The transverse-field Ising model on a ring of 11 with second-neighbour bonds, at Γ = 3

With Pauli matrices on 11 sites, H = C − Γ Σ Xᵢ and C = Σ J ZᵢZⱼ over 22 bonds:
J = −1 on the path 1–2–…–11, 1–3, 1–10, 1–11, 2–4, 2–11, 3–5, 4–6, 5–7, 6–8, 7–9, 8–10, 9–11
Bound the lowest energy E₀.

Bounds are rounded outwards (lower ones down, upper ones up), and the values g(b) are rounded down before they are summed. Errors come from the printed bounds.

C is least, −22, in 2 configurations, such as all up. So −22 − 11×3 = −55 ≤ E₀ ≤ −33, the energy with every X = 1. Give each site half of its bonds' energy, of size at most ½Σ|J|. Xᵢ anticommutes with that, so E₀ ≥ −11×√(3² + 2²) ≥ −39.662.

No off-diagonal element is positive, so E₀ ≥ min Hψ/ψ over configurations, for any ψ > 0 (Barta). Take ψ = r^(C/2) with r = 0.8274. If flipping site i raises C by 2bᵢ, then Hψ/ψ = Σ g(bᵢ) with g(b) = −b/2 − 3×0.8274ᵇ, which is at least −3.406 at b = 4, −3.054 at 2, −3 at 0, −3.383 at −2, −4.402 at −4. The worst configuration at each value of C:
C | configurations | down spins of the worst | Hψ/ψ
−22 | 2 | {} | 11g(4) ≥ −37.466
−14 | 22 | {1} | 6g(4) + 4g(2) + g(−4) ≥ −37.054
−10 | 110 | {1,2} | 5g(4) + 2g(2) + 2g(0) + 2g(−2) ≥ −35.904
−6 | 220 | {1,4} | 3g(4) + 4g(2) + 2g(0) + 2g(−4) ≥ −37.238
−2 | 572 | {1,2,5} | 2g(4) + 3g(2) + 2g(0) + 3g(−2) + g(−4) ≥ −36.525
2 | 726 | {1,4,7} | 4g(2) + 4g(0) + 3g(−4) ≥ −37.422
6 | 374 | {1,4,5,8} | 2g(2) + 3g(0) + 4g(−2) + 2g(−4) ≥ −37.444
10 | 22 | {1,2,5,6,9} | 2g(0) + 8g(−2) + g(−4) ≥ −37.466
So Barta's bound is E₀ ≥ −37.466.

The eigenvector certifies −35.70002 ≤ E₀ ≤ −35.70001. It has mean X ≈ 0.86, and weight ≈ 0.084 on the 2 minima of C. Optimized Barta and Rayleigh bounds, with sizes counted after symmetry, and errors from that upper end relative to the 2.70001 that it gains below −33:
  log ψ ∝ C (1 parameter): −37.464 (65%) and −35.546 (5.7%)
  a weight per bond (2 parameters): −37.443 (65%) and −35.546 (5.7%)
  + ZᵢZⱼ at distance 2 (4 parameters): −36.715 (38%) and −35.679 (0.78%)
  + all ZᵢZⱼ (5 parameters): −36.221 (19%) and −35.6911 (0.33%)
  + any function of each bᵢ (7 parameters): −35.939 (8.9%) and −35.6974 (0.097%)
Minimizing ⟨H⟩ subject only to ⟨O†O⟩ ≥ 0 needs no enumeration. It gives −36.036 (12%; 16 moments) with O spanned by 1 and single Paulis, −36.036 (12%; 37 moments) with bond ZZ too and −35.727 (1.0%; 249 moments, 0.4 s) with all bond strings.

The two simple lower bounds at other fields, each retuned:
Γ | anticommutation ≥ | r | Barta ≥ | E₀ ≤
0.25 | −22.18 | 0.43 | −22.10 | −22.08
1 | −24.60 | 0.622 | −23.65 | −23.38
10 | −112.18 | 0.9489 | −111.19 | −110.59